Choosing operators to bound the splitting between two spin states: the π electrons of the molecule C=CC(=N)F with its C1–C2 bond stretched to 2.20 Å

The molecule C₃H₄FN (SMILES C=CC(=N)F, with its heavy atoms numbered from the left), with its C1–C2 bond stretched from 1.33 to 2.20 Å. Bond lengths in Å: C3–N 1.25. We keep 6 electrons in 5 localized RHF/6-31G orbitals, and freeze the other 32. Filled in the mean field: 1 = p(F), 2 = π(C3–N), 3 = π(C1–C2). Empty: 4 = π*(C1–C2), 5 = π*(C3–N).

Let a_p and b_p remove an up and a down electron from orbital p, and E_pq = a_p†a_q + b_p†b_q. Then H = Σ h_pq E_pq + ½ Σ (pq|rs) (E_pq E_rs − δ_qr E_ps) is defined by these rounded integrals, with h_pq = h_qp and (pq|rs) = (qp|rs) = (rs|pq). Any others are set to zero. That can drop small repulsion integrals, apart from their mean field, which we add to h. With that and the rounding, this H is only a model of the active space. Energies are in millihartree.
h11 = −2483, h22 = −1937, h33 = −1648, h44 = −1157, h55 = −1693, h12 = −71, h13 = −43, h14 = −14, h15 = 46, h23 = −157, h24 = −61, h25 = −126, h34 = 202, h35 = −107, h45 = 33
(11|11) = 877, (11|22) = 266, (11|33) = 217, (11|44) = 169, (11|55) = 328, (22|22) = 513, (22|33) = 234, (22|44) = 164, (22|55) = 466, (33|33) = 420, (33|44) = 306, (33|55) = 300, (44|44) = 497, (44|55) = 189, (55|55) = 502
(12|12) = 4, (15|15) = 28, (23|23) = 12, (24|24) = 15, (25|25) = 131, (34|34) = 86, (35|35) = 46, (45|45) = 13
(11|12) = −3, (11|13) = −6, (11|14) = 12, (11|15) = −108, (11|23) = 24, (11|24) = 7, (11|25) = 53, (11|34) = −22, (11|35) = 35, (11|45) = −7, (22|12) = −6, (22|13) = 10, (22|14) = −3, (22|15) = 31, (22|23) = 16, (22|24) = 51, (22|25) = −63, (22|34) = −42, (22|35) = 62, (22|45) = −34, (33|12) = 8, (33|13) = −4, (33|14) = 3, (33|15) = 12, (33|23) = 7, (33|24) = −7, (33|25) = 49, (33|34) = −74, (33|35) = −54, (33|45) = 36, (44|12) = 4, (44|13) = −4, (44|14) = −3, (44|15) = 3, (44|23) = −16, (44|24) = −43, (44|25) = 20, (44|34) = 83, (44|35) = −32, (44|45) = 14, (55|12) = 6, (55|13) = 10, (55|15) = 27, (55|23) = 33, (55|24) = 34, (55|25) = 23, (55|34) = −62, (55|35) = 56, (55|45) = −16
(12|15) = 3, (12|23) = 5, (12|24) = −3, (12|25) = 19, (12|35) = 2, (12|45) = 3, (13|15) = 4, (13|23) = 2, (13|25) = 2, (13|35) = 6, (13|45) = −2, (14|15) = −2, (14|25) = 3, (14|34) = −3, (15|23) = 2, (15|24) = 4, (15|25) = −2, (15|34) = −6, (15|35) = 4, (23|25) = 30, (23|34) = −10, (23|35) = 13, (24|25) = −25, (24|34) = −19, (24|35) = 7, (24|45) = −6, (25|34) = −9, (25|35) = 6, (25|45) = 19, (34|35) = 19, (34|45) = −14, (35|45) = −20

Let E₁ be the lowest energy of this finite-basis H for 6 electrons with total spin 0 (sector 1), and E₂ that for 6 electrons with total spin 1 (sector 2), in the same orbitals. To bound E₂ − E₁ we need both energies from both sides. ⟨H⟩ is linear in the moments γ_pq = ⟨E_pq⟩ and Γ(pq|rs) = ⟨E_pq E_rs⟩ − δ_qr γ_ps, the spin-free one- and two-electron reduced density matrices (RDMs). As H is real, we can take the state to be real, with γ_pq = γ_qp and Γ(pq|rs) = Γ(rs|pq) = Γ(qp|sr). Minimizing ⟨H⟩ over all values of the moments that meet a chosen set of necessary conditions is a semidefinite program, and gives a lower bound (the variational 2-RDM method, or bootstrap).

Our operators are the excitations E_pq, the triplet excitations M_pq = √6 b_p†a_q, the singlet pairs S_pq = b_q a_p + b_p a_q, the triplet pairs T_pq = √6 a_q a_p, the hole pairs S† and T†, and c_p = √2 a_p and c†. The square roots only clear fractions. Averaging a state over all directions of its spin leaves γ and Γ unchanged, so we always do so, for trial states too. Then γ and Γ determine the averages of our operators' products. Normal ordering gives
⟨E_pq†E_rs⟩ = δ_pr γ_qs + Γ(qp|rs)
⟨M_pq†M_rs⟩ = 3δ_pr γ_qs − Γ(qp|rs) − 2Γ(qs|rp)
⟨S_pq†S_rs⟩ = Γ(pr|qs) + Γ(ps|qr)
⟨T_pq†T_rs⟩ = Γ(pr|qs) − Γ(ps|qr)
For holes, add 2δ_pq w_rs + 2δ_rs w_pq − δ_ps w_rq − δ_rq w_ps to each Γ(pq|rs), where w = δ − γ.

The N-representability conditions that we impose are:
- Sum rules, two for the number of electrons and one for the total spin: in sector 1, Σ γ_pp = 6, Σ_r Γ(pq|rr) = 5γ_pq and Σ_r Γ(pr|rq) = −γ_pq, and in sector 2, Σ γ_pp = 6, Σ_r Γ(pq|rr) = 5γ_pq and Σ Γ(pq|qp) = −10.
- Box bounds: 0 ≤ γ_pp ≤ 2, 0 ≤ Γ(pp|qq) ≤ 4, and any other γ is within ±1 and Γ within ±2.
- ⟨A†A⟩ ≥ 0 for each single operator A above.
- The square O†O has ⟨O†O⟩ ≥ 0 for every real combination O of the operators in a chosen basis, so that their moment matrix ⟨A†B⟩ is positive semidefinite. It has a block for each type of operator, and the constant 1 counts as type E. Complete blocks give the P (S, T), Q (S†, T†) and G (E, M) conditions.

This H is small enough to diagonalize, so we do that first. To make a trial state for each sector, we take the main kets of its exact lowest state, and optimize and round their amplitudes. Each trial state, which we don't normalize, gives an upper bound. In its kets, pq creates the singlet pair a_p†b_q† + a_q†b_p†, pp creates a_p†b_p†, and a lone p creates a_p†.
ψ₁ = 200|11 22 33⟩ − 58|11 22 44⟩ + 44|11 22 34⟩ − 32|11 33 55⟩ − 21|11 23 44⟩ − 21|11 24 33⟩ + 15|11 33 45⟩ + 11|11 44 55⟩ − 10|11 22 45⟩ − 10|11 24 35⟩ − 9|11 33 44⟩ − 8|11 34 55⟩ + 7|11 25 33⟩ − 5|11 22 55⟩ − 4|11 22 35⟩ + 3|11 23 55⟩ − 3|11 25 44⟩ − 3|22 33 55⟩ + 2|11 24 55⟩ + 2|11 35 44⟩ + 2|12 33 45⟩ − 2|12 33 55⟩ − 2|13 22 44⟩ − 2|13 22 45⟩
Its energy is U₁ ≈ −7550.246, and its correlation energy, counted from its first ket, is 60. The orbitals hold 2.00, 1.88, 1.75, 0.29 and 0.08 electrons.

ψ₂ = 100|11 22 3 4⟩ − 43|11 33 2 4⟩ − 17|11 55 3 4⟩ − 11|11 33 4 5⟩ + 9|11 22 4 5⟩ + 9|11 33 2 5⟩ − 9|11 35 2 4⟩ − 5|11 44 3 5⟩ − 4|11 44 2 5⟩ + 4|11 55 2 4⟩ − 3|11 34 2 5⟩ − 3|22 33 1 4⟩ + 2|11 25 3 4⟩ − 2|11 44 2 3⟩ − 2|12 33 4 5⟩ + 2|13 22 4 5⟩ − 2|22 55 3 4⟩ − |12 55 3 4⟩ + |33 55 1 4⟩
Its energy is U₂ ≈ −7514.020, and its correlation energy, counted from the determinant of its most occupied natural orbitals, is 39. The orbitals hold 2.00, 1.76, 1.15, 1.00 and 0.09 electrons. We also solve each sector with complete blocks beforehand, and use those bounds and the exact energies to decide when to stop.

Each sector's gap is its U minus its lower bound, a gain is a rise of that bound, and the window on E₂ − E₁ is the sum of the two gaps. We use one basis for both sectors. We start with the operators that come nearest to annihilating ψ₁:
Block E: E12, E13, E14, E15, E25, E35, E55
Block M: M11, M12, M13, M14, M15, M24, M35, M55
Block S: S15, S25, S35, S45, S55
Block S†: S11†, S12†, S13†, S14†, S15†
Block T: T25, T34, T35, T45
Block T†: all but T24†, T25†, T35† and T45†
Block c: c5
Block c†: c1†
The bounds are then −12718 and −13173.

At each step we look for single operators or groups of up to three that would rule out either sector's minimizer, and shortlist them by cheap estimates that use the trial states. We try each candidate by solving both sectors again, and keep the one that narrows the window most per operator. Those that we show or work through are picked afterwards: the winner, the best for each sector alone, and a sample that favours the better ones. We give each with the lowest eigenvalue that its block would have at each sector's minimizer. It can gain only where that is negative. Choices are made before rounding, and ties or very near ties are broken arbitrarily. Gains, losses and computed bounds follow from the rounded gaps, so a very small gain or loss shows as zero. Moments, matrix entries, weights and other diagnostics are each rounded from unrounded values, so they can disagree in the last digits, or show as zero when small. Numbers are computed in floating point unless they are called proved. Proved bounds are rounded outwards, and their differences come from the printed numbers. By the minimizer we mean the optimal moments, taken near their analytic centre if they aren't unique.

The dual solution is a certificate: it writes ⟨H⟩ as the bound plus nonnegative terms, such as weighted squares. A term's slack is its value in ψ, so the slacks add up to the gap and show where the bound, or ψ, falls short. In a tight certificate, an operator's square can therefore have a large weight only if the operator nearly annihilates ψ. A certificate's split into squares isn't unique, so squares that we quote in different places can come from different splits.

Step 1. The gaps are 5168 and 5659. We try 24 candidates, and show 7.
Sector 2. Terms with most slack, taking at most one from each block: 271(2 + Γ(34|44)) has 539; 141(2 − Γ(22|25)) has 268; 135(2 − Γ(33|35)) has 261.
Sector 2. The off-diagonal moments that lower the minimizer's energy most, relative to ψ₂, are Γ(34|44) = −2 (−0.01 in ψ₂; coefficient 166 in ⟨H⟩, counting every term with this moment), γ34 = −0.81 (−0.01 in ψ₂; coefficient 404 in ⟨H⟩), Γ(33|34) = 2 (−0.01 in ψ₂; coefficient −148 in ⟨H⟩) and Γ(22|25) = 2 (0.11 in ψ₂; coefficient −126 in ⟨H⟩).
The minimizer in sector 2 has Γ(34|54) = 2 (0.00 in ψ₂; coefficient −28 in ⟨H⟩), Γ(33|45) = −2 (−0.07 in ψ₂; coefficient 72 in ⟨H⟩), Γ(33|34) = 2 (−0.01 in ψ₂; coefficient −148 in ⟨H⟩), γ33 = 1.38, γ44 = 0.62, Γ(33|33) = 0.76, Γ(34|43) = −0.25 and Γ(45|54) = −0.39. For O = E54 − 0.9 E43 + 0.7 E33,
⟨O†O⟩ = [γ44 + Γ(45|54)] + 0.81[γ33 + Γ(34|43)] + 0.49[γ33 + Γ(33|33)] − 1.8Γ(34|54) + 1.4Γ(33|45) − 1.26Γ(33|34) = 0.23 + 0.92 + 1.05 − 3.60 − 2.80 − 2.52 = −6.72, against 1.7 in ψ₂.
add | eigenvalue in sector 1 | in sector 2 | gain in sector 1 | in sector 2
E33, E43, E54 | −7.1 | −8.1 | 754 | 990
M22 | −15 | −13 | 917 | 664
M51 | −12 | −12 | 137 | 122
M52 | −12 | −13 | 250 | 235
S22 | −6.2 | −6.8 | 691 | 711
S23 | −6.0 | −6.3 | 608 | 357
S34 | −5.7 | −6.9 | 244 | 535
We keep M22, which flips the spin in π(C3–N). The new certificate in sector 1 has M22 in the square of M22 − 0.75 M35 − 0.38 M24 − 0.16 M15 + …, with weight 60, and its cross terms with M22 supply all of the coefficient 38 of Γ(12|25) in ⟨H⟩.

Step 2. The gaps are 4251 and 4995. We try 25 candidates, and show 8.
Sector 2. Slack in each block or other part of the certificate, leaving out any that rounds to zero: box bounds 4755, single operators 145, E 2, M 38, S 8, T 5, T† 42.
The minimizer in sector 1 has Γ(24|25) = 2 (0.12 in ψ₁; coefficient −50 in ⟨H⟩), Γ(25|25) = −2 (−0.30 in ψ₁; coefficient 131 in ⟨H⟩), Γ(22|22) = 0.14 (1.84 in ψ₁), Γ(44|55) = 1.65, Γ(45|54) = −0.21, Γ(45|55) = 0.70 and Γ(55|55) = 0.79. For O = S22 − 0.7 S45 + 0.7 S55,
⟨O†O⟩ = 2Γ(22|22) + 0.49[Γ(44|55) + Γ(45|54)] + 0.98Γ(55|55) − 2.8Γ(24|25) + 2.8Γ(25|25) − 1.96Γ(45|55) = 0.28 + 0.71 + 0.77 − 5.60 − 5.60 − 1.37 = −10.81, against 2.6 in ψ₁.
add | eigenvalue 1 | eigenvalue 2 | gain 1 | gain 2
E33 | −3.5 | −4.1 | 200 | 335
M25 | −8.5 | −9.4 | 490 | 502
M43 | −11 | −11 | 171 | 171
M52 | −14 | −13 | 379 | 377
S22 | −7.9 | −7.7 | 724 | 726
S24 | −5.0 | −6.0 | 258 | 278
S33, S34, S44 | −11 | −14 | 1611 | 1919
T25† | −5.0 | −6.3 | 138 | 320
We keep S22, which takes a singlet pair from π(C3–N). The new certificate in sector 2 has S22 in the square of S25 − 0.81 S22 − 0.79 S55 − 0.36 S35 + …, with weight 51, and its cross terms with S22 supply all of the coefficient 131 of Γ(25|25) in ⟨H⟩.

Step 3. The gaps are 3527 and 4269. We try 24 candidates, and show 8.
Sector 1. Slack by part: box bounds 3217, single operators 155, E 2, M 17, S 129, T 6, T† 1.
The minimizer in sector 2 has Γ(15|43) = 2 (0.00 in ψ₂; coefficient −12 in ⟨H⟩), Γ(13|45) = 2 (0.00 in ψ₂; coefficient −4 in ⟨H⟩), Γ(44|55) = 1.43 (0.09 in ψ₂), γ33 = 1.28, γ44 = 0.72, Γ(11|33) = 2.38, Γ(13|31) = −1.00 and Γ(45|54) = −0.72. For O = M13 + M54,
⟨O†O⟩ = [3γ33 − 2Γ(11|33) − Γ(13|31)] + [3γ44 − 2Γ(44|55) − Γ(45|54)] − 2[Γ(13|45) + 2Γ(15|43)] = 0.08 + 0.02 − 12.00 = −11.90, against 2.9 in ψ₂.
add | eigenvalue 1 | eigenvalue 2 | gain 1 | gain 2
E11 | −2.6 | −2.2 | 182 | 176
M21 | −10 | −10 | 72 | 83
M54 | −10 | −11 | 423 | 327
S33, S34, S44 | −13 | −14 | 1632 | 2006
S34 | −5.4 | −6.8 | 277 | 538
S44 | −8.0 | −8.9 | 147 | 220
S33†, S44†, S45† | −10 | −11 | 342 | 347
T35† | −5.0 | −5.3 | 170 | 222
We keep S33, S34 and S44. The new certificate in sector 2 has S33 in the square of S35 − 0.91 S33 − 0.64 S44 − 0.34 S55 + …, with weight 37, and its cross terms with S33 supply all of the coefficient 86 of Γ(34|34) in ⟨H⟩.

Step 4. The gaps are 1895 and 2263. We try 24 candidates, and show 6.
Sector 1. Terms with most slack: 102(2 − Γ(23|44)) has 189; 58(2 + Γ(25|33)) has 121; 54(2 − Γ(22|45)) has 107.
The minimizer in sector 1 has Γ(24|44) = 2 (0.04 in ψ₁; coefficient −86 in ⟨H⟩), γ44 = 0.72, Γ(22|44) = 0.65, Γ(24|42) = −0.05 and Γ(44|44) = 0.27. For O = M24 + M44,
⟨O†O⟩ = [3γ44 − 2Γ(22|44) − Γ(24|42)] + [3γ44 − 3Γ(44|44)] − 6Γ(24|44) = 0.91 + 1.35 − 12.00 = −9.74, against 0.2 in ψ₁.
add | eigenvalue 1 | eigenvalue 2 | gain 1 | gain 2
E32, E44, E51 | −8.3 | −8.5 | 579 | 530
M44 | −8.1 | −7.9 | 149 | 118
M52 | −11 | −11 | 122 | 118
M52, M53, M54 | −14 | −17 | 409 | 470
S24 | −7.9 | −9.1 | 398 | 597
T35† | −5.1 | −5.9 | 187 | 234
We keep S24, which takes a singlet pair from π(C3–N) and π*(C1–C2). To see why S34 and S24 go together, note that S34|11 33 2 4⟩ = −S24|11 22 3 4⟩. These kets have amplitudes −43 and 100 in ψ₂, so they cancel in S34 − 0.43 S24. Its square averages to 0.016 in ψ₂, against 0.16 for S34 alone. The new certificate in sector 2 has S24 in the square of S25 + 0.7 S34 + 0.68 S44 − 0.64 S24 + …, with weight 42, and its cross terms with S24 supply −73 of the coefficient −86 of Γ(24|44) in ⟨H⟩.

Step 5. The gaps are 1497 and 1666. We try 21 candidates, and show 8.
The minimizer in sector 2 has Γ(24|34) = 2 (0.00 in ψ₂; coefficient −38 in ⟨H⟩), Γ(24|33) = 2 (−0.03 in ψ₂; coefficient −14 in ⟨H⟩), Γ(23|34) = 2 (0.01 in ψ₂; coefficient −20 in ⟨H⟩), Γ(22|33) = 2.57, Γ(23|32) = −1.52, Γ(33|44) = 0.75, Γ(34|43) = −0.45, Γ(34|44) = −0.14 and Γ(44|44) = 0.13. For O = S23 − 0.8 S34 − 0.8 S44,
⟨O†O⟩ = [Γ(22|33) + Γ(23|32)] + 0.64[Γ(33|44) + Γ(34|43)] + 1.28Γ(44|44) − 1.6[Γ(23|34) + Γ(24|33)] − 3.2Γ(24|34) + 2.56Γ(34|44) = 1.05 + 0.19 + 0.17 − 6.40 − 6.40 − 0.36 = −11.75, against 1.1 in ψ₂.
add | eigenvalue 1 | eigenvalue 2 | gain 1 | gain 2
E11 | −2.2 | −2.5 | 175 | 167
E44 | −3.5 | −3.8 | 199 | 171
M51 | −13 | −12 | 116 | 107
S13 | −8.3 | −8.7 | 85 | 91
S23 | −7.7 | −8.8 | 471 | 430
S22†, S45†, S55† | −10 | −9.1 | 248 | 232
T23 | −3.6 | −3.0 | 103 | 102
T25† | −5.5 | −5.8 | 148 | 171
We keep S23, which takes a singlet pair from π(C3–N) and π(C1–C2). The new certificate in sector 1 has S23 in the square of S25 + 0.91 S23 + 0.65 S35 − 0.2 S44 + …, with weight 53, and its cross terms with S23 supply all of the coefficient −38 of Γ(24|34) in ⟨H⟩.

Step 6. The gaps are 1026 and 1236. We try 25 candidates, and show 6.
Sector 1. Terms with most slack: the square of S23 + 0.65 S35 + 0.65 S25 + 0.42 S24 + … with weight 39 has 109; 66(1 − γ13) has 66; 32(2 − Γ(25|34)) has 62.
The minimizer in sector 2 has Γ(15|22) = −2 (0.04 in ψ₂; coefficient 62 in ⟨H⟩) and γ15 = 0.51 (0.02 in ψ₂; coefficient 92 in ⟨H⟩). For A = T25† and B = T12†,
⟨A†A⟩ = 6 − 3γ22 − 3γ55 + Γ(22|55) − Γ(25|52) = 0
⟨A†B⟩ = 3γ15 + Γ(12|25) − Γ(15|22) = 4.27, ⟨B†B⟩ = 6 − 3γ11 − 3γ22 + Γ(11|22) − Γ(12|21) = 0.51
So O = A − 0.9B has ⟨O†O⟩ = −7.3, against 0.51 in ψ₂.
add | eigenvalue 1 | eigenvalue 2 | gain 1 | gain 2
E11 | −1.7 | −2.4 | 82 | 169
E23, E44, E51 | −6.9 | −7.9 | 354 | 413
E44 | −3.2 | −3.5 | 142 | 138
E51 | −4.1 | −4.0 | 95 | 92
M25 | −1.0 | −3.5 | 9 | 82
T25† | −5.1 | −5.7 | 152 | 156
We keep T25†, which puts a triplet pair into π(C3–N) and π*(C3–N).

Step 7. The gaps are 874 and 1080. We try 21 candidates, and show 10.
The minimizer in sector 2 has Γ(15|32) = −2 (0.01 in ψ₂; coefficient 4 in ⟨H⟩), Γ(23|44) = 2 (0.34 in ψ₂; coefficient −32 in ⟨H⟩), Γ(15|44) = 2 (0.02 in ψ₂; coefficient 6 in ⟨H⟩), γ11 = 1.62, γ22 = 1.62, γ44 = 0.72, Γ(15|51) = −0.12, Γ(23|32) = −1.58 and Γ(44|44) = 0.13. For O = E32 − 0.9 E44 + 0.8 E51,
⟨O†O⟩ = [γ22 + Γ(23|32)] + 0.81[γ44 + Γ(44|44)] + 0.64[γ11 + Γ(15|51)] − 1.8Γ(23|44) + 1.6Γ(15|32) − 1.44Γ(15|44) = 0.04 + 0.69 + 0.96 − 3.60 − 3.20 − 2.88 = −7.99, against 2.2 in ψ₂.
add | eigenvalue 1 | eigenvalue 2 | gain 1 | gain 2
E11 | −1.1 | −1.7 | 42 | 104
E32, E44, E51 | −6.9 | −7.5 | 314 | 365
E44 | −3.1 | −3.3 | 99 | 82
E51 | −4.0 | −4.0 | 94 | 88
M31 | −7.6 | −8.0 | 103 | 112
M31, M34 | −12 | −12 | 189 | 181
M53 | −8.8 | −9.0 | 106 | 78
S13 | −8.9 | −10 | 109 | 119
S35† | −7.5 | −8.0 | 136 | 156
T35† | −4.4 | −4.4 | 156 | 166
We keep T35†, which puts a triplet pair into π(C1–C2) and π*(C3–N). The operator T35† + 2.3 T25† puts an electron into the combination of orbitals φ3 + 2.3φ2 (where φ_p is orbital p), which already holds 1.91 electrons. So its square averages to only 0.47 in ψ₂, against 2.4 for T35† alone. The new certificate in sector 2 has T35† in the square of T25† + 0.54 T35† + 0.42 T15† + 0.29 T23† + …, with weight 62, and its cross terms with T35† supply −200 of the coefficient −314 of γ23 in ⟨H⟩.

Step 8. The gaps are 718 and 914. We try 26 candidates, and show 7.
The minimizer in sector 1 has Γ(14|44) = 2 (0.00 in ψ₁; coefficient −6 in ⟨H⟩), Γ(14|45) = 2 (0.01 in ψ₁; coefficient 0 in ⟨H⟩), Γ(15|44) = 2 (0.01 in ψ₁; coefficient 6 in ⟨H⟩), Γ(11|44) = 2.00, Γ(14|41) = −0.87, Γ(44|44) = 0.42, Γ(44|45) = −0.39, Γ(44|55) = 1.06 and Γ(45|54) = −0.23. For O = S14 − 0.8 S44 − 0.8 S45,
⟨O†O⟩ = [Γ(11|44) + Γ(14|41)] + 1.28Γ(44|44) + 0.64[Γ(44|55) + Γ(45|54)] − 3.2Γ(14|44) − 1.6[Γ(14|45) + Γ(15|44)] + 2.56Γ(44|45) = 1.13 + 0.54 + 0.53 − 6.40 − 6.40 − 1.00 = −11.60, against 0.5 in ψ₁.
add | eigenvalue 1 | eigenvalue 2 | gain 1 | gain 2
E43 | −3.4 | −3.6 | 96 | 97
M21 | −9.2 | −9.4 | 35 | 34
M44 | −9.1 | −7.8 | 84 | 30
M51 | −12 | −12 | 108 | 103
M53 | −9.3 | −9.2 | 129 | 66
S13 | −9.3 | −10 | 116 | 129
S14 | −7.4 | −6.8 | 131 | 59
We keep S13, which takes a singlet pair from p(F) and π(C1–C2). The new certificate in sector 2 has S13 in the square of S15 + 0.88 S35 + 0.59 S13 + 0.35 S23 + …, with weight 15, and its cross terms with S13 supply 15 of the coefficient 24 of Γ(15|33) in ⟨H⟩.

Step 9. The gaps are 602 and 785. We try 23 candidates, and show 8.
The minimizer in sector 1 has Γ(15|43) = 2 (−0.01 in ψ₁; coefficient −12 in ⟨H⟩), Γ(13|45) = 2 (0.01 in ψ₁; coefficient −4 in ⟨H⟩), Γ(11|44) = 1.94, Γ(14|41) = −0.85, Γ(33|55) = 0.66 and Γ(35|53) = −0.06. For O = S35 − 0.9 S14,
⟨O†O⟩ = [Γ(33|55) + Γ(35|53)] + 0.81[Γ(11|44) + Γ(14|41)] − 1.8[Γ(13|45) + Γ(15|43)] = 0.60 + 0.88 − 7.20 = −5.72, against 0.29 in ψ₁.
add | eigenvalue 1 | eigenvalue 2 | gain 1 | gain 2
E43 | −2.6 | −2.9 | 77 | 80
M25 | −1.0 | −3.4 | 20 | 111
M34 | −5.6 | −5.6 | 41 | 27
S11 | −7.7 | −7.8 | 107 | 108
S14 | −4.5 | −5.8 | 83 | 52
T24 | −2.4 | −4.2 | 21 | 70
T45† | −6.0 | −6.4 | 118 | 105
c2†, c4† | −0.41 | −0.67 | 2 | 2
We keep T45†, which puts a triplet pair into π*(C1–C2) and π*(C3–N). The new certificate in sector 1 has T45† in the square of T35† − 0.73 T45† − 0.72 T23† − 0.57 T34† + …, with weight 15, and its cross terms with T45† supply −16 of the coefficient −18 of Γ(25|34) in ⟨H⟩.

Step 10. The gaps are 484 and 680. We try 25 candidates, and show 8.
Sector 2. Slack by part: box bounds 412, single operators 15, E 5, M 11, S 129, T 17, T† 91.
Sector 2. Terms with most slack: the square of S22 + 0.93 S23 + 0.8 S55 + 0.61 S15 + … with weight 19 has 87; 78(1 + γ25) has 82; 28(2 + Γ(15|15)) has 55.
Sector 2. Off the diagonal, the energy is lowered most by γ34 = −0.76 (−0.01 in ψ₂; coefficient 404 in ⟨H⟩), Γ(11|25) = −2 (0.10 in ψ₂; coefficient 106 in ⟨H⟩), Γ(11|15) = 1.00 (0.02 in ψ₂; coefficient −216 in ⟨H⟩) and Γ(25|33) = −2 (0.01 in ψ₂; coefficient 98 in ⟨H⟩).
The minimizer in sector 1 has Γ(14|15) = 2 (0.00 in ψ₁; coefficient −4 in ⟨H⟩) and Γ(13|15) = −2 (0.00 in ψ₁; coefficient 8 in ⟨H⟩). For A = M51, B = M13 and C = M14,
⟨A†A⟩ = 3γ11 − 2Γ(11|55) − Γ(15|51) = 3.72
⟨A†B⟩ = −3Γ(13|15) = 6, ⟨B†B⟩ = 3γ33 − 2Γ(11|33) − Γ(13|31) = 0.40
⟨A†C⟩ = −3Γ(14|15) = −6, ⟨B†C⟩ = 3γ34 − 2Γ(11|34) − Γ(13|41) = 0.20, ⟨C†C⟩ = 3γ44 − 2Γ(11|44) − Γ(14|41) = 0.15
So O = A − 0.9B + 0.9C has ⟨O†O⟩ = −18, against 5.8 in ψ₁.
add | eigenvalue 1 | eigenvalue 2 | gain 1 | gain 2
E34 | −2.6 | −2.8 | 69 | 79
M25 | −0.88 | −3.2 | 20 | 117
M51 | −11 | −11 | 102 | 113
M54 | −6.1 | −5.3 | 64 | 39
S14 | −4.2 | −5.7 | 63 | 57
S35† | −6.5 | −6.8 | 67 | 77
T24 | −2.4 | −4.1 | 24 | 61
c2†, c3†, c5† | −0.091 | −0.56 | 1 | 48
We keep M51, which moves an electron from p(F) to π*(C3–N) and flips its spin. The new certificate in sector 2 has M51 in the square of M15 − 0.66 M22 + 0.5 M24 − 0.46 M51 + …, with weight 10, and its cross terms with M51 supply all of the coefficient 28 of Γ(15|15) in ⟨H⟩.

Step 11. The gaps are 382 and 567. We try 22 candidates, and show 7.
Sector 1. Terms with most slack: the square of S35 + 0.8 S23 − 0.33 S33 + 0.19 S24 + … with weight 43 has 71; the square of T35† − 0.67 T23† − 0.64 T45† − 0.39 T34† + … with weight 17 has 57; 18(2 − Γ(25|43)) has 36.
Sector 1. Off the diagonal, the energy is lowered most by γ34 = −0.65 (0.23 in ψ₁; coefficient 404 in ⟨H⟩), Γ(25|33) = −2 (0.08 in ψ₁; coefficient 98 in ⟨H⟩), Γ(11|25) = −1.72 (0.10 in ψ₁; coefficient 106 in ⟨H⟩) and γ23 = 0.37 (0.09 in ψ₁; coefficient −314 in ⟨H⟩).
The minimizer in sector 1 has Γ(13|25) = −2 (0.00 in ψ₁; coefficient 4 in ⟨H⟩) and Γ(15|23) = −2 (0.00 in ψ₁; coefficient 4 in ⟨H⟩). For A = S12† and B = S35†,
⟨A†A⟩ = 2 − γ11 − γ22 + Γ(11|22) + Γ(12|21) = 0.16
⟨A†B⟩ = Γ(13|25) + Γ(15|23) = −4, ⟨B†B⟩ = 2 − γ33 − γ55 + Γ(33|55) + Γ(35|53) = 0.71
So O = A + 0.9B has ⟨O†O⟩ = −6.5, against 0.21 in ψ₁.
add | eigenvalue 1 | eigenvalue 2 | gain 1 | gain 2
1 | −0.32 | −0.46 | 14 | 63
E34 | −2.6 | −2.8 | 68 | 78
M52 | −7.2 | −7.0 | 34 | 73
M54 | −5.9 | −5.2 | 57 | 42
S35† | −5.2 | −5.4 | 50 | 47
T24† | −3.6 | −4.4 | 60 | 60
c2†, c3†, c4† | −0.12 | −0.10 | 2 | 2
We keep E34, which moves an electron from π*(C1–C2) to π(C1–C2).

Step 12. The gaps are 314 and 489. We try 23 candidates, and show 7.
Sector 2. Slack by part: box bounds 209, single operators 15, E 4, M 27, S 117, T 11, T† 106.
Sector 2. Terms with most slack: 95(1 + γ25) has 100; the square of S22 + 0.97 S23 + 0.81 S55 − 0.54 S25 + … with weight 18 has 86.
Sector 2. Off the diagonal, the energy is lowered most by γ34 = −0.85 (−0.01 in ψ₂; coefficient 404 in ⟨H⟩), Γ(11|25) = −2 (0.10 in ψ₂; coefficient 106 in ⟨H⟩), Γ(25|33) = −2 (0.01 in ψ₂; coefficient 98 in ⟨H⟩) and Γ(22|35) = −0.71 (−0.09 in ψ₂; coefficient 124 in ⟨H⟩).
The minimizer in sector 2 has Γ(15|25) = 2 (0.02 in ψ₂; coefficient −4 in ⟨H⟩), γ11 = 1.70, γ55 = 0.32, Γ(11|55) = 0.06, Γ(15|51) = −0.02, Γ(22|55) = 0.31 and Γ(25|52) = −0.03. For O = M25 + 0.7 M51,
⟨O†O⟩ = [3γ55 − 2Γ(22|55) − Γ(25|52)] + 0.49[3γ11 − 2Γ(11|55) − Γ(15|51)] − 4.2Γ(15|25) = 0.37 + 2.45 − 8.40 = −5.58, against 2.9 in ψ₂.
add | eigenvalue 1 | eigenvalue 2 | gain 1 | gain 2
E32 | −2.3 | −2.7 | 31 | 34
M23, M25 | −7.2 | −8.3 | 71 | 150
M25 | −4.1 | −5.5 | 31 | 119
M32 | −8.4 | −7.5 | 58 | 38
M52 | −7.2 | −6.9 | 33 | 70
S22† | −4.0 | −4.0 | 10 | 10
S33† | −4.0 | −4.0 | 16 | 9
We keep M25, which moves an electron from π*(C3–N) to π(C3–N) and flips its spin. The new certificate in sector 2 has M25 in the square of M22 + 0.9 M25 − 0.62 M15 + 0.03 M51 + …, with weight 26, and its cross terms with M25 supply all of the coefficient −4 of Γ(15|25) in ⟨H⟩.

Step 13. The gaps are 282.6 and 370. We try 23 candidates, and show 10.
Sector 1. Terms with most slack: the square of T35† − 0.66 T45† − 0.66 T23† − 0.49 T34† + … with weight 17 has 58; the square of S35 + 0.64 S23 − 0.32 S33 − 0.21 S34 + … with weight 47 has 55.
The minimizer in sector 1 has Γ(13|23) = −2 (0.00 in ψ₁; coefficient 4 in ⟨H⟩), γ22 = 1.30, γ33 = 1.27, Γ(11|33) = 2.21, Γ(13|31) = −1.05, Γ(22|33) = 2.07 and Γ(23|32) = −0.34. For O = M13 − M32,
⟨O†O⟩ = [3γ33 − 2Γ(11|33) − Γ(13|31)] + [3γ22 − 2Γ(22|33) − Γ(23|32)] + 6Γ(13|23) = 0.44 + 0.10 − 12.00 = −11.46, against 0.7 in ψ₁.
add | eigenvalue 1 | eigenvalue 2 | gain 1 | gain 2
E22, E24, E44 | −1.3 | −3.6 | 43.7 | 84
E22, E44 | −1.1 | −2.9 | 41.2 | 45
E24 | −0.48 | −1.9 | 9.1 | 28
E31 | −1.5 | −1.6 | 15.5 | 16
M21 | −5.4 | −5.4 | 15.5 | 13
M23 | −4.9 | −5.1 | 39.4 | 31
M32 | −8.6 | −8.0 | 53.6 | 26
S12 | −4.7 | −5.0 | 38.1 | 37
S22† | −4.0 | −4.1 | 14.6 | 17
S35† | −3.6 | −3.6 | 22.4 | 16
We keep M32, which moves an electron from π(C3–N) to π(C1–C2) and flips its spin. The new certificate in sector 1 has M32 in the square of M32 − 0.68 M35 + 0.44 M55 + 0.32 M22 + …, with weight 21, and its cross terms with M32 supply 57 of the coefficient 98 of Γ(25|33) in ⟨H⟩.

Step 14. The gaps are 229.0 and 344. We try 24 candidates, and show 9.
Sector 2. Slack by part: box bounds 16, single operators 13, E 4, M 38, S 115, T 19, T† 139.
Sector 2. Terms with most slack: the square of T34† + 0.31 T23† + 0.26 T45† − 0.14 T35† + … with weight 44 has 85; the square of S25 + 0.95 S55 + 0.89 S23 + 0.83 S22 + … with weight 20 has 73.
The minimizer in sector 2 has Γ(24|43) = −2 (0.00 in ψ₂; coefficient −38 in ⟨H⟩), Γ(23|44) = 1.57 (0.34 in ψ₂; coefficient −32 in ⟨H⟩), Γ(22|44) = 1.51, Γ(24|42) = −0.77, Γ(33|44) = 0.69 and Γ(34|43) = −0.38. For O = T34 − 0.8 T24,
⟨O†O⟩ = [Γ(33|44) − Γ(34|43)] + 0.64[Γ(22|44) − Γ(24|42)] − 1.6[Γ(23|44) − Γ(24|43)] = 1.07 + 1.46 − 5.71 = −3.18, against 3.3 in ψ₂.
add | eigenvalue 1 | eigenvalue 2 | gain 1 | gain 2
E22, E44 | −1.0 | −2.9 | 31.0 | 48
M23 | −1.8 | −2.7 | 24.5 | 22
M42 | −1.7 | −3.1 | 23.7 | 23
M54 | −2.2 | −0.68 | 19.5 | 9
S14 | −1.3 | −3.8 | 16.7 | 17
S44† | −0.025 | −4.2 | 0.0 | 10
T12, T23, T24 | −0.48 | −3.7 | 5.4 | 38
T24 | −0.00075 | −2.4 | 0.0 | 17
T24† | −1.1 | −3.1 | 14.7 | 32
We keep M42, which moves an electron from π(C3–N) to π*(C1–C2) and flips its spin. The new certificate in sector 1 has M42 in the square of M35 − 0.98 M32 − 0.8 M55 + 0.44 M42 + …, with weight 11, and its cross terms with M42 supply 15 of the coefficient 38 of Γ(25|54) in ⟨H⟩.

Step 15. The gaps are 205.3 and 321. We try 25 candidates, and show 8.
Sector 1. Slack by part: box bounds 8, single operators 20, E 5, M 43, S 105, T 2, T† 22.
The minimizer in sector 1 has Γ(12|12) = −2 (0.00 in ψ₁; coefficient 4 in ⟨H⟩), γ11 = 1.74, γ22 = 1.43 and Γ(12|21) = −1.21. For O = E12 + 0.9 E21,
⟨O†O⟩ = [γ22 + Γ(12|21)] + 0.81[γ11 + Γ(12|21)] + 1.8Γ(12|12) = 0.22 + 0.43 − 3.60 = −2.95, against 0.10 in ψ₁.
add | eigenvalue 1 | eigenvalue 2 | gain 1 | gain 2
E21 | −1.8 | −1.8 | 11.4 | 9
E23, E32, E44 | −0.91 | −1.9 | 35.4 | 59
E23, E44 | −0.91 | −1.6 | 34.8 | 51
E32 | −0.10 | −0.62 | 1.1 | 9
E32, E44 | −0.84 | −1.5 | 26.4 | 40
M21 | −5.4 | −5.3 | 12.8 | 11
M23 | −2.1 | −2.7 | 31.3 | 33
M45 | −1.2 | −1.5 | 15.7 | 14
We keep M23, which moves an electron from π(C1–C2) to π(C3–N) and flips its spin. The new certificate in sector 2 has M23 in the square of M22 + 0.78 M25 − 0.38 M23 − 0.34 M15 + …, with weight 29, and its cross terms with M23 supply −65 of the coefficient −314 of γ23 in ⟨H⟩.

Step 16. The gaps are 174.0 and 287.6. We try 24 candidates, and show 8.
Sector 1. Terms with most slack: the square of S55 + 0.66 S22 + 0.49 S35 − 0.46 S45 + … with weight 47 has 41; the square of M32 − 0.95 M35 + 0.5 M55 − 0.36 M42 + … with weight 19 has 37; the square of T23† + 0.78 T34† + 0.74 T13† + 0.58 T25† + … with weight 8.4 has 11.
The minimizer in sector 2 has Γ(22|22) = 0.69 (1.59 in ψ₂) and Γ(22|24) = −0.37 (−0.01 in ψ₂; coefficient 102 in ⟨H⟩). For A = E24, B = E22 and C = E33,
⟨A†A⟩ = γ44 + Γ(24|42) = 0
⟨A†B⟩ = γ24 + Γ(22|24) = −0.37, ⟨B†B⟩ = γ22 + Γ(22|22) = 2.03
⟨A†C⟩ = Γ(24|33) = 0.19, ⟨B†C⟩ = Γ(22|33) = 2.13, ⟨C†C⟩ = γ33 + Γ(33|33) = 2.03
So O = A + 0.8B − 0.8C has ⟨O†O⟩ = −1.0, against 0.70 in ψ₂.
add | eigenvalue 1 | eigenvalue 2 | gain 1 | gain 2
E22, E24, E33 | −0.83 | −1.3 | 49.7 | 89.2
E23, E24, E53 | −0.55 | −1.6 | 7.0 | 39.8
E44 | −1.1 | −0.82 | 23.9 | 7.4
M21 | −5.5 | −5.3 | 13.8 | 9.3
M33 | −1.4 | −1.7 | 12.5 | 16.9
M53 | −1.2 | −0.85 | 16.3 | 8.2
S22† | −4.0 | −4.0 | 14.0 | 20.5
S34† | −1.0 | −0.87 | 9.1 | 4.1
We keep E22, E24 and E33. Note that E33|11 22 3 4⟩ = 0.5 E22|11 22 3 4⟩. So this ket of ψ₂ is annihilated by E33 − 0.5 E22. Its square averages to 0.42 in ψ₂, against 1.5 for E33 alone. The new certificate in sector 2 has E22 in the square of E33 − 0.84 E22 − 0.55 E35 − 0.51 E24 + …, with weight 50, and its cross terms with E22 supply 46 of the coefficient 124 of Γ(22|35) in ⟨H⟩.

With 20 operators added, the gaps are 124.3 and 198.4. We stop here to keep the program small. Complete blocks would leave 3.37 and 4.00. This is what each of the earlier choices is now worth:
operators | loss in sector 1 if removed | in sector 2
M22 | 122.5 | 182
S22 | 272 | 306
S33, S34, S44 | 1247 | 1523
S24 | 259 | 356
S23 | 122.6 | 141
T25† | 49.4 | 85.8
T35† | 51.3 | 91.6
S13 | 37.7 | 62.1
T45† | 59.9 | 58.4
M51 | 93.4 | 95.2
E34 | 76.8 | 103
M25 | 30.1 | 68.6
M32 | 15.5 | 11.6
M42 | 3.7 | 4.3
M23 | 12.6 | 9.7

The sum-of-squares certificate for the conditions that we chose, rounded to rational numbers and verified in exact arithmetic, proves E₁ ≥ −7674.6. These are some of its main squares:
weight | operator | slack
94 | S44 + 0.73 S34 − 0.32 S24 + 0.23 S33 + … | 3
70 | S55 + 0.46 S22 + 0.4 S35 + 0.3 S15 + … | 24
48 | E33 − 0.89 E22 − 0.51 E35 − 0.45 E34 + … | 16
40 | S35 + 0.88 S34 − 0.38 S45 − 0.29 S33 + … | 4
Note that S44|11 22 44⟩ = S33|11 22 33⟩. These kets have amplitudes −58 and 200 in ψ₁, so they cancel in S44 + 0.29 S33. Its square averages to 0.086 in ψ₁, against 0.35 for S44 alone.

The sum-of-squares certificate for the conditions that we chose, rounded to rational numbers and verified in exact arithmetic, proves E₂ ≥ −7712.4. These are some of its main squares:
weight | operator | slack
103 | S44 + 0.68 S34 − 0.29 S24 + 0.21 S33 + … | 0.5
61 | S55 + 0.53 S22 + 0.45 S35 + 0.27 S15 + … | 27
44 | S34 + 0.88 S35 − 0.53 S45 − 0.28 S33 + … | 3
38 | T25† + 0.48 T35† − 0.35 T12† + 0.33 T23† + … | 9
Since S55 takes an electron from the nearly empty π*(C3–N), it nearly annihilates ψ₂, and its square averages to only 0.10 there.

With the trial states, we have proved −7674.6 ≤ E₁ ≤ −7550.2 and −7712.4 ≤ E₂ ≤ −7514.0, and so −162.2 ≤ E₂ − E₁ ≤ 160.6. That doesn't decide which is lower. This holds for this rounded H, and is not a bound for the real molecule. Our earlier diagonalization gave E₂ − E₁ ≈ 36.1.